Ground-state bootstrap of an anharmonic well in a magnetic field

A spinless particle of unit mass and charge moves in ℝ², with ħ = 1, in a uniform field B = 0.5 across the plane. H = ½(p − A)² + V, with A = ½B(−y, x) and
  V = 0.5x² + 0.5x⁴ − 0.5y² + 0.5y⁴ − 0.25y³.
Bound the ground energy E₀ on both sides.

Bounds, including those on V and trial energies, are rounded outwards (lower ones down, upper ones up). Widths, growth factors and percentages come from the printed numbers, and keep two significant digits.

Expanded,
  H = 0.5p_x² + 0.5p_y² − 0.25xp_y + 0.25yp_x + 0.5x⁴ + 0.5y⁴ − 0.25y³ + 0.53125x² − 0.46875y².
Means are averaged over the symmetry x → −x with complex conjugation. The equations of motion are
  i[H, x] = p_x + 0.25y
  i[H, y] = p_y − 0.25x
  i[H, p_x] = 0.25p_y − 2x³ − 1.0625x
  i[H, p_y] = −0.25p_x − 2y³ + 0.75y² + 0.9375y
and stationarity gives
  O = x: ⟨p_x⟩ + 0.25⟨y⟩ = 0
  O = p_y: (−4⟨p_x⟩ − 32⟨y³⟩ + 12⟨y²⟩ + 15⟨y⟩)/16 = 0
  O = xy: ⟨xp_y⟩ + ⟨yp_x⟩ − 0.25⟨x²⟩ + 0.25⟨y²⟩ = 0
  O = xp_x: (16⟨p_x²⟩ + 4⟨xp_y⟩ + 4⟨yp_x⟩ − 32⟨x⁴⟩ − 17⟨x²⟩)/16 = 0
  O = yp_y: (16⟨p_y²⟩ − 4⟨xp_y⟩ − 4⟨yp_x⟩ − 32⟨y⁴⟩ + 12⟨y³⟩ + 15⟨y²⟩)/16 = 0
No operator lowers the ground energy, so ⟨O†[H, O]⟩ ≥ 0:
  O = x − iy: −⟨xp_y⟩ + ⟨yp_x⟩ + 0.25⟨x²⟩ + 0.25⟨y²⟩ + 1 ≥ 0
  O = p_x + ip_y: (−4⟨p_x²⟩ − 4⟨p_y²⟩ + 32⟨x³p_y⟩ − 32⟨y³p_x⟩ + 12⟨y²p_x⟩ + 17⟨xp_y⟩ + 15⟨yp_x⟩ + 48⟨x²⟩ + 48⟨y²⟩ − 12⟨y⟩ + 1)/16 ≥ 0
  O = p_x − ip_y: (4⟨p_x²⟩ + 4⟨p_y²⟩ − 32⟨x³p_y⟩ + 32⟨y³p_x⟩ − 12⟨y²p_x⟩ − 17⟨xp_y⟩ − 15⟨yp_x⟩ + 48⟨x²⟩ + 48⟨y²⟩ − 12⟨y⟩ + 1)/16 ≥ 0
  O = p_x − ix: (−32⟨p_x²⟩ + 8⟨xp_y⟩ − 8⟨yp_x⟩ − 64⟨x⁴⟩ + 62⟨x²⟩ + 33)/32 ≥ 0
  O = p_y − iy: (−32⟨p_y²⟩ + 8⟨xp_y⟩ − 8⟨yp_x⟩ − 64⟨y⁴⟩ + 24⟨y³⟩ + 126⟨y²⟩ − 24⟨y⟩ + 1)/32 ≥ 0

The lowest Landau level and V ≥ −0.26, which a sum of squares proves, give E₀ ≥ −0.01. With mixed moments, H equals 0.62 + v†Gv, where the positive pivots of G's Gaussian elimination show that it is a sum of squares:
  v = (ip_y, p_x, y², x², y, ix, 1), G = [0.5, 0.123, 0.058, 0, 0.324, −0.125, −0.094; 0.123, 0.5, 0, 0, 0.125, −0.667, 0; 0.058, 0, 0.5, 0, −0.125, 0.005, −0.369; 0, 0, 0, 0.5, 0, 0, −0.185; 0.324, 0.125, −0.125, 0, 0.26925, −0.142, 0.058; −0.125, −0.667, 0.005, 0, −0.142, 0.90125, −0.008; −0.094, 0, −0.369, −0.185, 0.058, −0.008, 0.371], pivots ≈ 0.50, 0.47, 0.49, 0.50, 0.0022, 0.0081, 0.025
So E₀ ≥ 0.62.

By themselves, squares O†O with O above weight 2 add nothing, since their leading terms can't cancel. They count in the rows that impose both ⟨O†O⟩ ≥ 0 and ⟨O†[H, O]⟩ ≥ 0. The weights are 1 for x and y and 2 for each momentum. The table has the least and greatest ⟨H⟩ that the constraints allow, for all O up to a weight, from exactly checked semidefinite duals. The width between them is relative to E₀ − min V ≈ 1.27.

constraints | free moments | lower | upper | width | seconds
squares only | 16 | 0.64 | none | — | 0.02
both, weight 2 | 13 | 0.64 | 1.46 | 0.65 | 0.02
both, weight 3 | 27 | 1.0043 | 1.070 | 0.052 | 0.05
both, weight 4 | 43 | 1.010356 | 1.0122 | 0.0015 | 0.3
both, weight 5 | 70 | 1.01039371 | 1.0103991 | 4.2×10⁻⁶ | 2
both, weight 6 | 99 | 1.01039388 | 1.01039391 | 2.4×10⁻⁸ | 8

A trial state with 46 oscillator states a mode gives E₀ ≤ 1.01039389. With constraints left out at weight 4, each bound's distance from the opposite end of the best interval, [1.01039388, 1.01039389], grows by the factor in brackets:

restriction | lower | upper
momenta appear in no product | 0.998 (×330) | 1.46 (×250)
no product of two momenta | 1.01005 (×9.1) | 1.0124 (×1.1)
no O above weight 2 mixes variables | 1.00999 (×11) | 1.0133 (×1.6)
⟨O†[H, O]⟩ ≥ 0 only to weight 3, stationarity kept | 1.0049 (×140) | 1.070 (×33)
⟨O†O⟩ only to weight 3 | 1.0052 (×140) | 1.041 (×17)

With ⟨H⟩ at most the trial state's energy, the constraints bound other means, beside uncertified values.

mean of | certified at weight 4 | an optimum with squares only
L = xp_y − yp_x | [0.02350, 0.02375] | 0.039
x² + y² | [0.81193, 0.81280] | 1.15
y | [0.2402, 0.2416] | 0.16
x² − y² | [−0.20912, −0.20824] | −0.41
(x² + y²)² | [1.2208, 1.2225] | 1.39

The trial states (x + iy)ᵐ exp(−(x² + y²)/4v) have energies
  m = 0: 0.25/v + 0.0625v + 3v² ≤ 1.104 at v = 0.34
  m = 1: 0.5/v − 0.25 + 0.125v + 9v² ≤ 2.265 at v = 0.3
At B = 0, weight 4 and a trial state put the ground energy in [0.987793, 0.987830], so the diamagnetic shift is in [0.0225638, 0.0226009]. Keeping the zero-field state adds B²⟨x² + y²⟩/8 ≈ 0.02562, which is 13% above the shift's upper bound. In other fields, at weight 4:

B | E₀ | ⟨xp_y − yp_x⟩
0.25 | [0.9934, 0.9954] | [0.0113, 0.0122]
0.75 | [1.0381, 1.0399] | [0.0350, 0.0366]
1 | [1.0764, 1.0781] | [0.0477, 0.0494]